Zero-energy scattering off a soft barrier

(a) In three dimensions H = −∇² + V (ħ²/2m = 1), with V = 100r³ for r < 1 and V = 0 beyond. The regular zero-energy solution with ℓ = 2 has the radial part r²(1 − a/r⁵) outside. Enclose a.
(b) As in (a), with V = 100r⁴ in place of 100r³.

Bounds are rounded outwards (lower ones down, upper ones up). Gaps and percentages come from the rounded numbers as printed.

(a) Write that part as r²f. Then f + Kf = 1, where K takes each rⁿ in Vf to ((n + 7)/5 − rⁿ⁺²)/((n + 2)(n + 7)). K is positive for the product (f, g) = (1/5)∫Vfg r⁶dr, and a = (1, (1 + K)⁻¹1). The Born terms are mₖ = (1, Kᵏ1).

m₀ = (1, 1) = 2. As K ≥ 0, a ≤ 2.

K1 = 4 − 2r⁵, so m₁ = (1, K1) = 8 − 8/3 = 16/3. Schwinger's a ≥ 2(1, g) − (g, (1 + K)g) with constant g gives a ≥ m₀²/(m₀ + m₁) = 2²/(22/3) = 6/11 > 0.545454.

m₂ = (K1, K1) = 32 − 64/3 + 4 = 44/3. The same step on m₀ − a = (1, K(1 + K)⁻¹1) gives a ≤ m₀ − m₁²/(m₁ + m₂) = 2 − (16/3)²/20 = 26/45 < 0.577778.

K²1 = 12 − 8r⁵ + 4r¹⁰/3, so m₃ = (K1, K²1) = 96 − 224/3 + 64/3 − 32/15 = 608/15. With g spanned by 1 and K1, the matrix of 1 + K is M = [[22/3, 20], [20, 276/5]], and b = (m₀, m₁) gives a ≥ b·M⁻¹b = 6/11 + (−4/33)²/(36/55) = 46/81 > 0.567901.

m₄ = (K²1, K²1) = 288 − 256 + 96 − 256/15 + 32/27 = 15136/135. Now the matrix of K + K² is M = [[20, 276/5], [276/5, 20608/135]], and b = (m₁, m₂) gives a ≤ m₀ − b·M⁻¹b = 2 − [64/45 + (−4/75)²/(1012/3375)] = 1294/2277 < 0.568292.

So 0.567901 ≤ a ≤ 0.568292, a gap of 0.069% of a itself. Numerically (uncertified) a ≈ 0.5682387. On the same scale the lower bounds 0.545454 and 0.567901 miss it by 4.0% and 0.059%, and the upper bounds 2.000000, 0.577778 and 0.568292 by 252%, 1.7% and 0.0094%. The partial sums of the Born series Σ(−1)ᵏmₖ are 2.00, −3.33, 11.3, −29.2 and 82.9, and it diverges, since its terms have begun to grow.

(b) m₀ = (1, 1) = 20/11. As K ≥ 0, a ≤ 20/11 < 1.8182.

K1 = 10/3 − 50r⁶/33, so m₁ = (1, K1) = 200/33 − 1000/561 = 800/187. Schwinger's a ≥ 2(1, g) − (g, (1 + K)g) with constant g gives a ≥ m₀²/(m₀ + m₁) = (20/11)²/(1140/187) = 340/627 > 0.5422.

m₂ = (K1, K1) = 2000/99 − 20000/1683 + 50000/25047 = 488000/47311. The same step on m₀ − a = (1, K(1 + K)⁻¹1) gives a ≤ m₀ − m₁²/(m₁ + m₂) = 20/11 − (800/187)²/(690400/47311) < 0.5641.

So 0.5422 ≤ a ≤ 0.5641, a gap of 3.9% of a itself. Numerically (uncertified) a ≈ 0.55862. On the same scale the lower bound misses it by 2.9%, and the upper bounds 1.8182 and 0.5641 by 225% and 0.98%. The partial sums of the Born series Σ(−1)ᵏmₖ are 1.82, −2.46 and 7.85, and it diverges, since its terms have begun to grow.